Magnetization curves of an Ising model on the triangular lattice, with J₁ and J₄

The infinite triangular lattice consists of the integer points (x, y), with metric R² = x² + xy + y². Each site has a spin σ = ±1, and H = Σ J σᵢσⱼ, counting each pair once, with couplings labelled by symmetry class.

class | R² | example | pairs per site
1 | 1 | (0,0) to (1,0) | 3
4 | 7 | (0,0) to (2,1) | 6

Bound the least energy per site E₀ at each magnetization M from 0 to 1, for (J₁, J₄) = (8, 1), (8, −1) and (20, −1).

With spatial averages M = ⟨σ⟩ and C = ⟨σᵢσⱼ⟩, the energy per site is E = 3J₁C₁ + 6J₄C₄. An inequality that holds in every state of a small cluster can be averaged over all the cluster's symmetry images. That makes it a linear constraint on these moments in any configuration, periodic or not. Below, a, b, c, … are the values on a cluster's sites, in order, and brackets give the classes of their pairs. Coexisting domains of two structures attain the chord between their points (M, E). Kanamori's method proves a chord to be E₀ by writing E minus the chord as a sum of nonnegative terms.

For (8, 1), E = 24C₁ + 6C₄. A search of periodic cells suggests these structures, with moments (M, C₁, C₄):
I: σ = +1 only where x − y ≡ 0 mod 3 (3-site √3×√3 cell); (−1/3, −1/3, −1/3); E = −10
II: σ = −1 only where x − y ≡ 0 mod 3 (3-site √3×√3 cell); (1/3, −1/3, −1/3); E = −10
III: σ = +1 everywhere; (1, 1, 1); E = 30

On the equilateral triangle a (3,0), b (0,1), c (1,3) [all pairs in class 4], ⟨(a+b+c)²⟩ = 3 + 6C₄ ≥ 1, as the sum is odd, so L₁ = 1 + 3C₄ ≥ 0.
On the equilateral triangle a (0,0), b (1,0), c (0,1) [all pairs in class 1], (a+b+c)² ≥ 1 gives L₂ = 1 + 3C₁ ≥ 0.
Chord I–II is exact, as E + 10 = 2L₁ + 8L₂ ≥ 0.
On (0,0), (2,1) [in class 4], L₃ = ⟨(1−a)(1−b)⟩ = 1 − 2M + C₄ ≥ 0.
On (0,0), (1,0) [in class 1], L₄ = ⟨(1−a)(1−b)⟩ = 1 − 2M + C₁ ≥ 0.
Chord II–III is exact, as E − (60M − 30) = 6L₃ + 24L₄ ≥ 0.

So in a field, with energy E − hM, M = 1/3 for 0 < h < 60 and M = 1 for h > 60. A linear program at fixed M also bounds E₀, starting from the range that the one-site moment leaves each term alone (Fréchet's inequalities). At the M of II these already give E₀ ≥ −10, which it attains. The L add nothing there.

For (8, −1), E = 24C₁ − 6C₄. The candidates are:
IV: σ = −1 only where x − y ≡ 0, 1 mod 4 (4-site cell); (0, −1/3, 1/3); E = −10
V: σ = −1 only at (0,0), (3,0), (1,1), (1,2), (3,2), (2,3), with periods (4,0), (0,4) (16-site 4×4 cell); (1/4, −1/4, 1/4); E = −15/2
II: M = 1/3, E = −6
VI: σ = −1 only where x − y ≡ 0 mod 4 (4-site cell); (1/2, 0, 1/3); E = −2
VII: σ = −1 only where 2x − y ≡ 0 mod 7 (7-site √7×√7 cell); (5/7, 3/7, 5/7); E = 6
III: M = 1, E = 18

On a (0,0), b (1,0), c (2,0), d (0,1), e (1,1), f (2,1), g (0,2), k (1,2), l (2,2), add these lines, whose means follow the arrows:
  −2(a + b + d + f + k + l) − 4(c + e + g) → −24M
  8(bd + fk) + 5(ab + ad + fl + kl) + 4(ce + eg) + 2(bc + be + cf + de + dg + ef + ek + gk) → 60C₁
  −3(af + ak + bl + dl) → −12C₄
  2(ae + bg + cd + ck + el + fg) − 6(bf + dk) → 0, in a further class 2, with R² = 3
  4cg + 2(ac + ag + cl + gl) − 6(bk + df) → 0, in a further class 3, with R² = 4
Over 2⁹ states the least sum is −24, so L₅ = 2 − 2M + 5C₁ − C₄ ≥ 0.
On a (1,−1), b (2,−1), c (0,0), d (1,0), e (2,0), f (0,1), g (1,1), k (2,1), l (0,2), m (1,2), add:
  −(b + c + k + l) − 2(e + f) − 3(a + m) − 5(d + g) → −24M
  4(bd + cd + gk + gl) + 3(ab + ac + ad + gm + km + lm) + 2(de + df + dg + eg + fg) + be + cf + ek + fl → 48C₁
  −3(ak + al + bm + cm) − 6(bl + ck) → −24C₄
  3(bc + kl) + 2ef − 2(bg + cg + dk + dl) → 0, in class 2
  bf + ce + el + fk − 2(bk + cl) → 0, in class 3
Over 2¹⁰ states the least sum is −24, so L₆ = 1 − M + 2C₁ − C₄ ≥ 0.
Chord IV–V is exact, as E − (10M − 10) = 4L₅ + 2L₆ ≥ 0.
On a (0,−1), b (1,0), c (2,0), d (0,1), e (1,1), add:
  a − d − 2(b + c + e) → −6M
  2(bc + be + ce) + bd + de → 8C₁
  −(ac + ae) → −2C₄
  cd − ab → 0, in class 2
Over 2⁵ states the least sum is −4, so L₇ = 2 − 3M + 4C₁ − C₄ ≥ 0.
Chord V–II is exact, as E − (18M − 12) = 6L₇ ≥ 0.
On a (0,0), b (1,0), c (2,0), d (0,1), e (1,1), f (2,1), g (1,2), add:
  −g − 2(b + c + d + f) − 3e → −12M
  2ef + ab + ad + bc + bd + be + ce + cf + de + eg + fg → 12C₁
  −ag − 2af → −3C₄
  cd − ae → 0, in class 2
Over 2⁷ states the least sum is −7, so L₈ = 7 − 12M + 12C₁ − 3C₄ ≥ 0.
Chord II–VI is exact, as E − (24M − 14) = 2L₈ ≥ 0.
On a cluster of 10 sites, optimized weights (not listed), checked on all 2¹⁰ states, give L₉ = 25 − 38M + 35C₁ − 18C₄ ≥ 0.
Chord VI–VII is exact, as E − ((112/3)M − 62/3) = (37/3)L₄ + (1/3)L₉ ≥ 0.
On (0,0), (2,1), (1,2) [bc in class 1; ab, ac in 4], (b+c−a)² ≥ 1 gives L₁₀ = 1 + C₁ − 2C₄ ≥ 0.
Chord VII–III is exact, as E − (42M − 24) = 21L₄ + 3L₁₀ ≥ 0.
So M = 0 for 0 < h < 10, M = 1/4 for 10 < h < 18, M = 1/3 for 18 < h < 24, M = 1/2 for 24 < h < 112/3, M = 5/7 for 112/3 < h < 42 and M = 1 for h > 42.

For (20, −1), E = 60C₁ − 6C₄. The candidates are:
IV: M = 0, E = −22
II: M = 1/3, E = −18
VI: M = 1/2, E = −2
VII: M = 5/7, E = 150/7
III: M = 1, E = 54

Chord IV–II is exact, as E − (12M − 22) = 10L₂ + 6L₅ ≥ 0.
Chord II–VI is exact, as E − (96M − 50) = 36L₄ + 2L₈ ≥ 0.
Chord VI–VII is exact, as E − ((328/3)M − 170/3) = (145/3)L₄ + (1/3)L₉ ≥ 0.
Chord VII–III is exact, as E − (114M − 60) = 57L₄ + 3L₁₀ ≥ 0.
So M = 0 for 0 < h < 12, M = 1/3 for 12 < h < 96, M = 1/2 for 96 < h < 328/3, M = 5/7 for 328/3 < h < 114 and M = 1 for h > 114.

The searches whose results were kept took 1 s.